Free energy of a spin-1/2 Heisenberg cluster of seven sites

Quantum spins a, b, c, d, e, f, g of size 1/2 have H = ΣJ S·S′ = a·b + b·c + b·d + c·d + c·g + d·e + e·f + e·g. With ħ and Boltzmann's constant 1, bound F = −T ln Z at T = 1/2.

Bounds are rounded outwards (lower ones down, upper ones up), and the gaps between them come from the printed numbers.

There are 2⁷ = 128 states. With X = S(S + 1) = 3/4, the means mₙ of Hⁿ over them are m₁ = 0, m₂ = ΣJ²XX′/3 = (8×(3/4)²)/3 = 3/2 and, with one triangle, bcd, m₃ = (2/3)ΣΠ(JX) − ΣJ³XX′/6 = (2/3)(27/64) − (9/2)/6 = −15/32. Exact integer traces give the next ones as 171/32, −315/64, 6861/256, −43995/1024.

Adding angular momenta, b·(a + d) ≥ −1, c·(b + d + g) ≥ −5/4 and e·(d + f + g) ≥ −5/4, so H ≥ −7/2. Parallel spins give the ceiling 2.

Z/128 is the mean over the spectrum of φ(x) = exp(−2x), whose derivatives alternate in sign. A Gauss, Radau or Lobatto rule replaces the spectrum by a few weighted nodes with the same first K moments. It fixes none, one or both of those two ends as nodes, and the others are the roots of an orthogonal polynomial. By Hermite's remainder it overestimates Z if it has a node at −7/2, and otherwise underestimates it.
K = 2: Radau gives (6/55) φ(−7/2) + (49/55) φ(3/7) ≈ 119.6 + 0.4, so F ≥ −4.820.
   Radau gives (8/11) φ(−3/4) + (3/11) φ(2) ≈ 3.259 + 0.005, so F ≤ −3.017.
K = 3: Lobatto gives (300/6149) φ(−7/2) + 0.7452 φ(−57/176) + (927/4499) φ(2) ≈ 53.503 + 1.424 + 0.004, so F ≥ −4.430.
   Gauss, from the roots of 16x² + 5x − 24, gives 0.436724 φ((−5 − √1561)/32) + 0.5633 φ((−5 + √1561)/32) ≈ 7.053 + 0.065, so F ≤ −3.407.
K = 4: Radau, from the roots of 4944x² − 1976x − 5907, gives 0.02451 φ(−7/2) + 0.5369 φ(−0.9113) + 0.4386 φ(1.311) ≈ 26.88 + 3.32 + 0.03, so F ≥ −4.131.
   Radau, from the roots of 1600x² + 2512x − 891, gives 0.25017 φ(−1.8681) + 0.6066 φ(0.2981) + (503/3511) φ(2) ≈ 10.492 + 0.334 + 0.003, so F ≤ −3.617.
K = 5: Lobatto, from the roots of 39668x² + 33622x − 31371, gives 0.0131814 φ(−7/2) + 0.3466 φ(−1.409) + 0.5184 φ(0.5613) + 0.1218 φ(2) ≈ 14.46 + 5.80 + 0.17 + 0.002, so F ≥ −3.935.
   Gauss, from the roots of 16096x³ + 13920x² − 52992x − 13335, gives 0.15273 φ(−2.1935) + 0.54953 φ(−0.2407) + 0.29774 φ(1.569) ≈ 12.28 + 0.89 + 0.01, so F ≤ −3.715.
K = 6: Radau, from the roots of x³ + 0.05437x² − 2.968x + 0.1398, gives 0.007808 φ(−7/2) + 0.2290 φ(−1.773) + 0.5186 φ(0.04718) + 0.2446 φ(1.671) ≈ 8.56 + 7.94 + 0.47 + 0.01, so F ≥ −3.843.
   Radau, from the roots of x³ + 2.26405x² − 1.09545x − 1.60767, gives 0.094805 φ(−2.4431) + 0.4271 φ(−0.7266) + 0.3786 φ(0.9056) + 0.09954 φ(2) ≈ 12.56 + 1.83 + 0.06 + 0.002, so F ≤ −3.761.

Twenty traces took <0.01 s. Gaps are relative to −T ln 128 − F, which is 1.36 at the last row's midpoint, and some odd K are skipped.
K | F ≥ | F ≤ | gap
6 | −3.843 | −3.761 | 6.0%
7 | −3.804 | −3.777 | 2.0%
8 | −3.7930 | −3.7853 | 0.57%
9 | −3.7892 | −3.7872 | 0.15%
10 | −3.78814 | −3.78769 | 0.033%
12 | −3.787790 | −3.787776 | 0.0010%
14 | −3.78777866 | −3.78777841 | 1.8×10⁻⁵%
For the lower bound at K = 6, the bond-by-bond floor −6 gives −4.284, and the floor −3.03 from a certified diagonalization gives −3.809.

The susceptibility has χT = tr M²e^(−H/T)/Z, with M = ΣSᶻ. The same rules bound that trace, on the spectrum weighted by M², and it is divided by the opposite bound on Z. The mean of M² over all states is ΣX/3 = 7/4, that of M²H is (2/9)ΣJXX′ = 1, and higher powers of H give 47/16, 389/128, 1223/128, 1213/128. With K = 12:
T | F ≥ | F ≤ | χT ≥ | χT ≤
2 | −10.091 | −10.090 | 1.299 | 1.300
1 | −5.615 | −5.614 | 0.970 | 0.971
1/2 | −3.788 | −3.787 | 0.603 | 0.604
1/4 | −3.238 | −3.234 | 0.32 | 0.34
1/8 | −3.18 | −3.10 | 0.13 | 0.76